Ground-state bootstrap of two planar rotors with ferromagnetic coupling

The angles φⱼ have period 2π, and nⱼ = −i ∂/∂φⱼ has no cut-off. H = n₁² + 2n₂² + V, with
  V = 4 cos φ₁ + 4 cos φ₂ + cos 2φ₁ − cos(φ₁ − φ₂) + cos 2φ₂.
Bound the ground energy E₀ on both sides.

Bounds, including derived ones, are rounded outwards (lower ones down, upper ones up). Gaps and growth factors come from the printed numbers.

The ground state is invariant under (φ₁, φ₂) → (−φ₁, −φ₂). For an angle θ, write i[H, θ] = 2κm with [θ, m] = i, and V′ = i[m, V]. The stationarity of m sin tθ is the recursion 2κt⟨m cos tθ m⟩ = ⟨V′ sin tθ⟩ − ½κt³⟨cos tθ⟩. For instance, at t = 1:
  θ = 2φ₁: κ = 4, m = 0.5n₁, V′ = −2 sin φ₁ − sin 2φ₁ + 0.5 sin(φ₁ − φ₂)
    ⟨m cos θ m⟩ = (−2 − 4⟨cos φ₁⟩ − 8⟨cos 2φ₁⟩ + ⟨cos(φ₁ + φ₂)⟩ + 4⟨cos 3φ₁⟩ + 2⟨cos 4φ₁⟩ − ⟨cos(3φ₁ − φ₂)⟩)/32
  θ = φ₁: κ = 1, m = n₁, V′ = −4 sin φ₁ − 2 sin 2φ₁ + sin(φ₁ − φ₂)
    ⟨m cos θ m⟩ = −1 − 0.75⟨cos φ₁⟩ + 0.25⟨cos φ₂⟩ + ⟨cos 2φ₁⟩ + 0.5⟨cos 3φ₁⟩ − 0.25⟨cos(2φ₁ − φ₂)⟩
  θ = φ₁ − φ₂: κ = 3, m = (n₁ − 2n₂)/3, V′ = (−4 sin φ₁ + 8 sin φ₂ − 2 sin 2φ₁ + 3 sin(φ₁ − φ₂) + 4 sin 2φ₂)/3
    ⟨m cos θ m⟩ = (3 − 8⟨cos φ₁⟩ − 4⟨cos φ₂⟩ − 6⟨cos(φ₁ + φ₂)⟩ − 9⟨cos(φ₁ − φ₂)⟩ + 4⟨cos(2φ₁ − φ₂)⟩ + 8⟨cos(φ₁ − 2φ₂)⟩ + 2⟨cos(3φ₁ − φ₂)⟩ − 3⟨cos(2φ₁ − 2φ₂)⟩ + 4⟨cos(φ₁ − 3φ₂)⟩)/36

For a real periodic F, H is the local energy ε = (H exp F)/exp F plus a positive form in the operators ∂ⱼ − ∂ⱼF. Take
  F = −1.36 cos φ₁ − 0.91 cos φ₂ − 0.16 cos 2φ₁ + 0.14 cos(φ₁ − φ₂) − 0.1 cos 2φ₂
  ∂₁F = 1.36 sin φ₁ + 0.32 sin 2φ₁ − 0.14 sin(φ₁ − φ₂)
  ∂₂F = 0.91 sin φ₂ + 0.14 sin(φ₁ − φ₂) + 0.2 sin 2φ₂
  ε = −1.8735 + 2.4596 cos φ₁ + 2.0064 cos φ₂ + 1.2848 cos 2φ₁ + 0.1008 cos(φ₁ + φ₂) − 0.58 cos(φ₁ − φ₂) + 1.0281 cos 2φ₂ + 0.4352 cos 3φ₁ − 0.1904 cos(2φ₁ − φ₂) − 0.2548 cos(φ₁ − 2φ₂) + 0.364 cos 3φ₂ + 0.0512 cos 4φ₁ − 0.0448 cos(3φ₁ − φ₂) + 0.0294 cos(2φ₁ − 2φ₂) − 0.056 cos(φ₁ − 3φ₂) + 0.04 cos 4φ₂
A sum of squares proves ε ≥ −4.9, so E₀ ≥ −4.9.

At level L, an operator O combines products of up to L of V's exponentials, and of up to L − 1 with one nⱼ. Every state has ⟨O†O⟩ ≥ 0, and the ground state is stationary and has ⟨O†[H, O]⟩ ≥ 0 too. The least and greatest ⟨H⟩ that they allow bound E₀, by exactly checked semidefinite duals. The gap is from the lower bound to the best trial energy, relative to the zero-point energy, E₀ − min V ≈ 2.31.

L | operators | lower, from ⟨O†O⟩ alone | lower | upper | gap | seconds
1 | 13 | −4.83 | −4.80 | none | 0.047 | 0.08
2 | 59 | −4.6971 | −4.69138 | −4.57 | 8.7×10⁻⁵ | 2

Trial states give E₀ ≤ −4.668 (a product state) and E₀ ≤ −4.69118 (all |nⱼ| ≤ 15). With constraints left out at level 2:

restriction | lower | distance from the best trial energy grows by
only multiples of one term's angle | −4.6929 | ×8.6
⟨O†[H, O]⟩ ≥ 0 only at level 1, stationarity kept | −4.6962 | ×25
no product of two exponentials | −4.6946 | ×17
no new operator uses 2φ₁ | −4.6959 | ×24
no new operator uses φ₁ | −4.6924 | ×6.1

The constraints bound other means too. The last two columns are uncertified.

mean of | certified at level 2, with ⟨H⟩ ≤ the trial energy | an optimum of ⟨O†O⟩ ≥ 0 at level 1 | product state
cos(φ₁ − φ₂) | [0.6043, 0.6060] | 0.60 | 0.56
cos φ₁ | [−0.78125, −0.78066] | −0.77 | −0.79
cos φ₂ | [−0.7152, −0.7132] | −0.70 | −0.72
cos 2φ₁ | [0.36408, 0.36444] | 0.34 | 0.37
cos 2φ₂ | [0.25531, 0.25601] | 0.22 | 0.26
n₁² | [0.5190, 0.5214] | 0.47 | 0.52
n₁n₂ | [−0.05827, −0.05768] | −0.061 | 0 within 10⁻⁴
n₂² | [0.3751, 0.3795] | 0.33 | 0.38

The mean of cos 2φ₁ and of cos 2φ₂ is provably positive, so those terms are frustrated. O = −sin φ₁ − 0.2 sin φ₂ − 0.2 sin 2φ₁ has zero mean, ⟨O[H, O]⟩ ≤ 0.465 and ⟨O²⟩ ≥ 0.228, so E₁ − E₀ ≤ 2.040 (diagonalization gives 1.973).